Order of two Bloch levels at Γ in a tetragonal lattice with space group P4/mmm

A particle in the infinite continuum has H = −∇² + V, with

V = 0.2 C₁ + 0.2 C₂ + 0.2 C₃
C₁ = cos z
C₂ = cos x + cos y
C₃ = cos x cos z + cos y cos z

The coordinates are the phases bᵢ·r of the cell's reciprocal basis, so ∇² = ∂x² + ∂y² + 0.25∂z², with energies in units of ħ²b₁²/2m. Reciprocal vectors G = (h, j, l) have integer entries, and |G|² = h² + j² + 0.25l².

At Bloch vector k = (0, 0, 0), sector A is even under (x, y, z) → (−x, y, z), and odd under (−y, −x, z) and (−y, −x, −z). Sector B is even under (y, x, z) and (x, y, −z), and odd under (−y, −x, z). Bound their lowest levels, E_A and E_B, and Δ = E_B − E_A.

Bounds are rounded outwards (lower ones down, upper ones up). Percentages, and bounds on Δ for this V, come from the printed numbers.

Term by term V ≥ −(0.2×1 + 0.2×2 + 0.2×2) = −1, and subdividing the cell proves V ≥ v = −0.601.

Sector A has symmetrized waves of kinetic energy 1, 1.25, 2, …, of which six are needed.

function | kinetic energy t | mean square
f₁ = cos x − cos y | 1 | 1
f₂ = cos x cos z − cos y cos z | 1.25 | 1/2
f₃ = cos x cos 2z − cos y cos 2z | 2 | 1/2
f₄ = cos 2x − cos 2y | 4 | 1
f₅ = cos 2x cos z − cos 2y cos z | 4.25 | 1/2
f₆ = cos 2x cos 2z − cos 2y cos 2z | 5 | 1/2

C₁f₁ = f₂
C₂f₁ = (1/2) f₄
C₃f₁ = (1/2) f₅
Vf₁ = 0.2 f₂ + 0.1 f₄ + 0.1 f₅
C₁f₂ = (1/2) f₁ + (1/2) f₃
C₂f₂ = (1/2) f₅
C₃f₂ = (1/4) f₄ + (1/4) f₆
Vf₂ = 0.1 f₁ + 0.1 f₃ + 0.05 f₄ + 0.1 f₅ + 0.05 f₆

So f₁ has energy θ = 1, and squared couplings (after normalization) w₂ = 0.2²/2 = 0.02, w₄ = 0.1² = 0.01 and w₅ = 0.1²/2 = 0.005. Orthogonal to f₁ and f₂, H ≥ t + v ≥ 2 − 0.601 = 1.399. So E = 0.93 is a lower bound if the Schur complement of H − E on f₁ and f₂ is nonnegative. Each other function lowers that by at most the product of its couplings over t + v − E, which leaves [[a, b], [b, c]], with
a = 0.07 − 0.01/2.469 − 0.005/2.719 ≥ 0.0641
c = 0.16 − 0.005/0.469 − 0.0025/2.469 − 0.005/2.719 − 0.00125/3.469 ≥ 0.1461
|b| = |0.1 − 0.005/2.469 − 0.005/2.719| ≤ 0.0962
As a > 0 and ac ≥ b², E_A ≥ 0.93. From above, f₁ + u f₂ has energy (1 + 0.2 u + 0.625 u²)/(1 + 0.5 u²), and u = −0.64 gives E_A ≤ 0.937.

Sector B starts at t = 1, 1.25, 2, …, of which nine are needed.

function | t | mean square
g₁ = sin x + sin y | 1 | 1
g₂ = sin x cos z + sin y cos z | 1.25 | 1/2
g₃ = sin(x + y) | 2 | 1/2
g₄ = sin x cos 2z + sin y cos 2z | 2 | 1/2
g₅ = sin(x + y) cos z | 2.25 | 1/4
g₆ = sin(x + y) cos 2z | 3 | 1/4
g₇ = sin 2x + sin 2y | 4 | 1
g₈ = sin 2x cos z + sin 2y cos z | 4.25 | 1/2
g₉ = sin 2x cos 2z + sin 2y cos 2z | 5 | 1/2

C₁g₁ = g₂
C₂g₁ = g₃ + (1/2) g₇
C₃g₁ = g₅ + (1/2) g₈
Vg₁ = 0.2 g₂ + 0.2 g₃ + 0.2 g₅ + 0.1 g₇ + 0.1 g₈
C₁g₂ = (1/2) g₁ + (1/2) g₄
C₂g₂ = g₅ + (1/2) g₈
C₃g₂ = (1/2) g₃ + (1/2) g₆ + (1/4) g₇ + (1/4) g₉
Vg₂ = 0.1 g₁ + 0.1 g₃ + 0.1 g₄ + 0.2 g₅ + 0.1 g₆ + 0.05 g₇ + 0.1 g₈ + 0.05 g₉

Here θ = 1, and w₂ = 0.2²/2 = 0.02, w₃ = 0.2²/2 = 0.02, w₅ = 0.2²/4 = 0.01, w₇ = 0.1² = 0.01 and w₈ = 0.1²/2 = 0.005. Keeping g₁ and g₂, with E = 0.91 below 2 − 0.601:
a = 0.09 − 0.02/0.489 − 0.01/0.739 − 0.01/2.489 − 0.005/2.739 ≥ 0.0297
c = 0.17 − 0.01/0.489 − 0.01/0.739 − 0.0025/1.489 − 0.0025/2.489 − 0.005/2.739 − 0.00125/3.489 ≥ 0.1311
|b| = |0.1 − 0.01/0.489 − 0.01/0.739 − 0.005/2.489 − 0.005/2.739| ≤ 0.0622
As a > 0 and ac ≥ b², E_B ≥ 0.91. From above, g₁ + u g₂ has energy (1 + 0.2 u + 0.625 u²)/(1 + 0.5 u²), and u = −0.64 gives E_B ≤ 0.937.

So far −0.027 ≤ Δ ≤ 0.007, which leaves the order open. Now let P project on a sector's n functions of least kinetic energy, listed above or not. Ritz's upper bound ignores the rest. Schur's lower bound keeps the couplings to them, but lowers V to −0.601 among them. Aronszajn's lowers W = V + 0.601 ≥ 0 to WP(PWP)⁻¹PW, and also bounds the second level, which Temple's inequality needs.

sector | n | Ritz (upper) | Schur | Aronszajn | Temple | (upper − best lower)/splitting | time
A | 1 | 1.00 | 0.59 | 0.62 | 0.26 | 4428% | 5 ms
A | 3 | 0.9347 | 0.9327 | 0.9328 | 0.9216 | 22% | 4 ms
A | 9 | 0.9331754 | 0.9331712 | 0.9331712 | 0.9331169 | 0.049% | 5 ms
A | 21 | 0.93317173 | 0.93317171 | 0.93317171 | 0.93317153 | 0.00023% | 6 ms
B | 1 | 1.00 | 0.59 | 0.62 | no bound | 4428% | 4 ms
B | 4 | 0.9273 | 0.9235 | 0.9237 | 0.9048 | 42% | 4 ms
B | 10 | 0.92477 | 0.92455 | 0.92456 | 0.92244 | 2.4% | 4 ms
B | 23 | 0.9245915 | 0.9245895 | 0.9245895 | 0.9245467 | 0.023% | 5 ms
B | 53 | 0.92458972 | 0.92458970 | 0.92458970 | 0.92458968 | 0.00023% | 8 ms

Hence −0.00858203 ≤ Δ ≤ −0.00858199, and B is lower. Among all the levels at this k (uncertified), E_A is band 8 and E_B is shared by bands 5 and 6.

First-order perturbation theory gives Δ = 0, missing the splitting. Second order gives 1 − 0.02/0.25 − 0.01/3 − 0.005/3.25 ≈ 0.915128 for A, which is provably too low, by about 210% of |Δ|. For B it gives 1 − 0.02/0.25 − 0.02/1 − 0.01/1.25 − 0.01/3 − 0.005/3.25 ≈ 0.887128, which is provably too low, by about 437% of |Δ|.

With λV in place of V, the two unrounded second-order sums predict Δ ≈ −0.028 λ².

λ | predicted | certified Δ
−1 | −0.0280 | [−0.0514, −0.0513]
0.25 | −0.00175 | [−0.00129, −0.00128]
0.5 | −0.00700 | [−0.00376, −0.00375]
1 | −0.0280 | [−0.00859, −0.00858]
2 | −0.112 | [−0.0164, −0.0163]
4 | −0.448 | [−0.0312, −0.0311]